A spin glass with local fields on the two-leg ladder, repeating every 18 sites

The infinite two-leg ladder consists of the integer points (x, y) with y = 0 or 1, with metric R² = x² + y². Spins σ = ±1 have H = −Σ J σσ′ − Σ η σ, with bonds on the pairs at R² = 1. The couplings have period (9,0). A cell's sites are a (0,0), b (1,0), c (2,0), d (3,0), e (4,0), f (5,0), g (6,0), h (7,0), i (8,0), j (0,1), k (1,1), l (2,1), m (3,1), n (4,1), o (5,1), p (6,1), q (7,1), r (8,1). Two letters name a bond, which may cross into the next cell. Unless listed, J = 1 and η = 0.

Sample 1: J = −1 on hi, no; η = −1 on c, m; η = 1 on d, n; η = 2 on h, p.
Sample 2: J = −1 on bc, de; η = −1 on f, j, m, o; η = 1 on c; η = −2 on h, r; η = 2 on d, g, n.
Sample 3: J = −1 on ab, aj, cd, en, fg, gh, hi, jr; η = −1 on n; η = 1 on c, i; η = −2 on b, g, q; η = 2 on m.
Sample 4: J = −1 on ab, fg, gh, kl; η = −1 on f; η = 1 on d, h; η = −2 on q; η = 2 on m.

Bound each sample's ground-state energy per cell, E₀, over all configurations of the infinite lattice.

Per cell, E = −S + 2W, where S is the sum of the strengths |J| and |η|, and W is that sum over the broken (positive) terms. A loop with a negative product of J, or a path [a…b] with a negative product of J and its two end fields, must break one of these terms. If such loops and paths are weighted so that those through each term add to at most its strength, their total weight is at most W. Those tried here repeat no letter, paths have at most 6 terms, and loops must close in the infinite lattice.

Sample 1 has S = 35. Its shortest candidates have 3 terms ([cd], [dm], [mn]), and the best weights give W ≥ 2. Breaking mn, d in every cell (a single letter is a field) would pay for these, but gives efon no break. Allowing up to 4 terms (6 candidates) gives 4.
The certificate puts weight 1 on [cd], [mn], efon, hirq. So E₀ ≥ −35 + 2·4 = −27.
Setting σ = +1 on the whole cell breaks hi, no, c, m, so W = 4 and E₀ = −27. The shortest loops and paths proved 50% of W. A ground state can break terms with spare strength only at zero density, and here these are ab, ai, aj, bc, bk, cl, de, dm, fg, gh, gp, jk, jr, kl, lm, op, pq, h, p.

Sample 2 has S = 42. Its shortest candidates have 3 terms ([dm], [fg], [gh], [mn], [no]), and the best weights give W ≥ 4. Breaking fg, gh, no, m in every cell would pay for these, but gives bclk no break. Allowing up to 4 terms (14 candidates) gives 6.
The certificate puts weight 1 on [dm], [fg], [gh], [no], bclk, [den]. So E₀ ≥ −42 + 2·6 = −30.
Setting σ = +1 only on c, d, l, m, n breaks en, kl, no, g, m, so W = 6 and E₀ = −30. The shortest loops and paths proved 67% of W. Strength is spare on ab, ai, aj, cd, ef, fo, gp, hi, hq, ir, jk, jr, lm, mn, op, pq, qr, c, h, j, r.

Sample 3 has S = 38. Its shortest candidates have 3 terms ([bc], [mn]), and the best weights give W ≥ 2. Breaking bc, mn in every cell would pay for these, but gives cdml no break. Allowing up to 4 terms (12 candidates) gives 6.
The certificate puts weight 1 on [bc], [mn], cdml, efon, [ghq], [irq]. So E₀ ≥ −38 + 2·6 = −26.
Setting σ = +1 only on a, d, e, f, i, m, r breaks fo, gh, lm, mn, qr, c, so W = 6 and E₀ = −26. The shortest loops and paths proved 33% of W. Strength is spare on ab, ai, aj, bk, de, fg, gp, hi, jk, jr, kl, op, pq, b, g, m.

Sample 4 has S = 34. Its shortest candidate has 3 terms ([hq]), and the best weights give W ≥ 1. Breaking hq in every cell would pay for it, but gives abkj no break. Allowing up to 4, 5, 6, 18 terms (7, 12, 21, 41 candidates) gives 4, 4, 9/2, 9/2.
The certificate puts weight 1 on abkj, [def]; 1/2 on [hq], fgpo, ghqp, [hirq], [mnopq]. So E₀ ≥ −34 + 2·(9/2) = −25.
Setting σ = −1 only on a, f, h, i, j, k, q, r breaks bk, ef, fo, pq, h, so W = 5 and E₀ ≤ −24. The bounds differ by 10% of the cost 2W, because fo, of strength 1, carries only weight 1/2. Other loops and paths, and larger cells of spins, were not tried.

All this took 0.1 s.